Exactly solvable pieces for the spin-5/2 Heisenberg model on the bilayer triangular lattice, J = (1/2, 1)

Spins 5/2 sit on the infinite bilayer triangular lattice. Its 2D cell has two sites (A1, A2), and A1(1,0) is A1 shifted by (1,0) cells. Each cell's seven bonds form two symmetry classes:
class 1, J₁ = 1/2: A1–A1(1,0), A1–A1(0,1), A1–A1(1,−1), A2–A2(1,0), A2–A2(0,1), A2–A2(1,−1) (in a layer, making separate nets)
class 2, J₂ = 1: A1–A2 (rungs, making dimers)
H = Σ J Sᵢ·Sⱼ counts each bond once, with ħ = 1. Bound the ground-state energy per site, e.

Decimal bounds are rounded outwards (lower ones down, upper ones up). Gaps and percentages come from the printed numbers.

Let cₖ be the mean of ⟨S·S⟩ over class k. The classes have 3 and 1/2 bonds per site, so e = (3/2)c₁ + (1/2)c₂. An operator inequality on a small piece, averaged over its symmetry copies, constrains c₁ and c₂ in any state. Minimizing e under such constraints gives a lower bound. A piece's sites are numbered as listed, and a sum of spins shares its letter with its quantum number.

Single bonds allow −35/4 ≤ c₁, c₂ ≤ 25/4, so e ≥ −35/2, with the optimum c = (−35/4, −35/4).

Stars.
(a) On the four-arm star {A1, A2, A1(1,0), A1(−1,0), A1(0,1)}, K = S₂+S₃+S₄+S₅ and T = S₁+K give S₁·K = (1/2)T(T+1) − (1/2)K(K+1) − 35/8, with minimum −55/2 at (K, T) = (10, 15/2) (next −25 at (9, 13/2), then −45/2 at (8, 11/2)). Its bonds 1–3, 1–4, 1–5 (class 1) and 1–2 (class 2) give 3c₁ + c₂ ≥ −55/2, which the last optimum's −35 violates.
By (a), e = (1/2)(3c₁ + c₂) ≥ −55/4, now at c = (−25/4, −35/4).

Simplices.
(b) On the triangle {A1, A1(1,0), A1(0,1)}, T = S₁+S₂+S₃ gives S₁·S₂ + S₁·S₃ + S₂·S₃ = (1/2)T(T+1) − 105/8, with minimum −51/4 at T = 1/2 (next −45/4 at 3/2, then −35/4 at 5/2). Its three bonds of class 1 give 3c₁ ≥ −51/4, which the last optimum's −75/4 violates.
By c₂ ≥ −35/4 and (b), e = (1/2)c₂ + (1/2)(3c₁) ≥ −35/8 − 51/8 = −43/4, now at c = (−17/4, −35/4).

Complete multipartite pieces.
(c) On the square {A1, A1(1,0), A1(0,1), A1(1,−1)} (opposite corners first), K = S₁+S₂, L = S₃+S₄ and T = K+L give K·L = (1/2)T(T+1) − (1/2)L(L+1) − (1/2)K(K+1), with minimum −30 at (K, L, T) = (5, 5, 0) (next −29 at (5, 5, 1)). Its four bonds of class 1 give 4c₁ ≥ −30, which the last optimum's −17 satisfies.
They gain nothing, as c = (−17/4, −35/4) still satisfies both inequalities kept for these pieces. The other is 2c₁ + 2c₂ ≥ −30, from equal weights on the square {A1, A2(1,0), A2, A1(1,0)} (opposite corners first).

Pieces with weighted inner bonds.
(d) On the tailed triangle {A1, A2, A1(1,0), A1(0,1)}, K = S₃+S₄, L = S₂+K and T = S₁+L give 6S₁·L + 5S₃·S₄ = 3T(T+1) − 3L(L+1) + (5/2)K(K+1) − 70, with minimum −445/4 at (K, L, T) = (2, 9/2, 2) and (3, 11/2, 3) (next −425/4 at (1, 7/2, 1) and (4, 13/2, 4)). Its bonds 1–3, 1–4, 3–4 (class 1) and 1–2 (class 2), counted with their weights, give 17c₁ + 6c₂ ≥ −445/4, which the last optimum's −499/4 violates.
(e) On the 8-site piece {A1, A2, A1(1,0), A1(0,1), A1(−1,0), A1(−1,1), A1(0,−1), A1(1,−1)}, K = S₃+S₄, L = S₅+S₆, M = S₇+S₈, N = S₂+K+L+M and T = S₁+N give 6S₁·N + 5S₇·S₈ + 5S₅·S₆ + 5S₃·S₄ = 3T(T+1) − 3N(N+1) + (5/2)M(M+1) + (5/2)L(L+1) + (5/2)K(K+1) − 315/2, with minimum −915/4 at (K, L, M, N, T) = (2, 2, 2, 17/2, 6), (2, 2, 3, 19/2, 7), (2, 3, 3, 21/2, 8) and (3, 3, 3, 23/2, 9) (next −895/4), up to swapping like groups of sites. Its bonds 1–3, 1–4, 1–5, 1–6, 1–7, 1–8, 3–4, 5–6, 7–8 (class 1) and 1–2 (class 2), counted with their weights, give 51c₁ + 6c₂ ≥ −915/4, which the last optimum's −1077/4 violates.
By (d) and (e), e = (11/136)(17c₁ + 6c₂) + (1/408)(51c₁ + 6c₂) ≥ −4895/544 − 305/544 = −325/34, now at c = (−235/68, −35/4).

Trial states give upper bounds.
Point the spins in a plane, with A1 at 0°, A2 at 180°, and turn them by 120° and 240° per cell along the two axes. Then c₁ = (25/4)cos 120° and c₂ = (25/4)cos 180°, so e ≤ −125/16 = −7.8125.
Put A2 down and A1 up, reversing with each step along the second axis. Then 4 of 6 and 1 of 1 bonds are antiparallel, so c = (−25/12, −25/4) and e ≤ −25/4 = −6.25.
On each antiparallel bond, with i up and j down, now apply exp(−2iθ SˣᵢSʸⱼ), and write s = sin θ, u = cos θ. These gates commute, and a partner of spin S shortens a site's mean spin by u^(2S). Summing 2S over a site's partners gives m = 25. With g = uᵐ⁻¹, a gated bond's ⟨S·S⟩ is multiplied by gᵢgⱼ + s(gᵢ + gⱼ), and any other's by u^(2S) for each partner that its ends don't share:
  c₁ = (25/12)u³⁰ − (25/6)u⁴⁸ − (25/3)su²⁴
  c₂ = −(25/4)u⁴⁸ − (25/2)su²⁴
At s = 0.05, c ≈ (−2.32150, −6.49209) and e ≤ −6.7282.

Each row keeps the pieces above it, except in the last column. Gaps run from the exact fractions above to the −125/16 of the coplanar state, relative to its magnitude.
pieces added | inequalities kept for these pieces (the strongest for each left side) | e ≥ | gap | e ≥ from these and single bonds
single bonds | 4 | −17.5000 | 124% | −17.5000
stars | 5 | −13.7500 | 76% | −13.7500
simplices | 1 | −10.7500 | 38% | −10.7500
complete multipartite pieces | 2 | −10.7500 | 38% | −15.0000
pieces with weighted inner bonds | 42 | −9.5589 | 22% | −9.5589
The last column also rests on:
  for complete multipartite pieces, e = (1/4)(4c₁) + (1/4)(2c₁ + 2c₂) ≥ −15/2 − 15/2 = −15
Of the inequalities kept in all rows together, 44 aren't printed above, as no bound in the table needs them.

So −9.5589 ≤ e ≤ −7.8125. The coplanar state, with c = (−25/8, −25/4), leaves slack 165/8 in (d) and 255/8 in (e). Multiplied by 11/136 and 1/408, that is 96% and 4% of the gap of 475/272. With e ≤ −125/16, single bonds and the lettered inequalities force −4.091 ≤ c₁ ≤ −2.291; c₂ ≤ −3.352.

Varying J₁ alone also uses:
  51c₁ ≥ −765/4, from weights 6 (1–2, 1–3, 1–4, 1–5, 1–6, 1–7) and 5 (2–3, 4–5, 6–7) on the three-triangle windmill {A1, A1(1,0), A1(0,1), A1(−1,0), A1(−1,1), A1(0,−1), A1(1,−1)}
The bound is then a broken line:
J₁ | optimal c | e ≥
0 to 17/12 | (−235/68, −35/4) | −35/8 − (705/68)J₁
17/12 to 2 | (−15/4, −25/4) | −25/8 − (45/4)J₁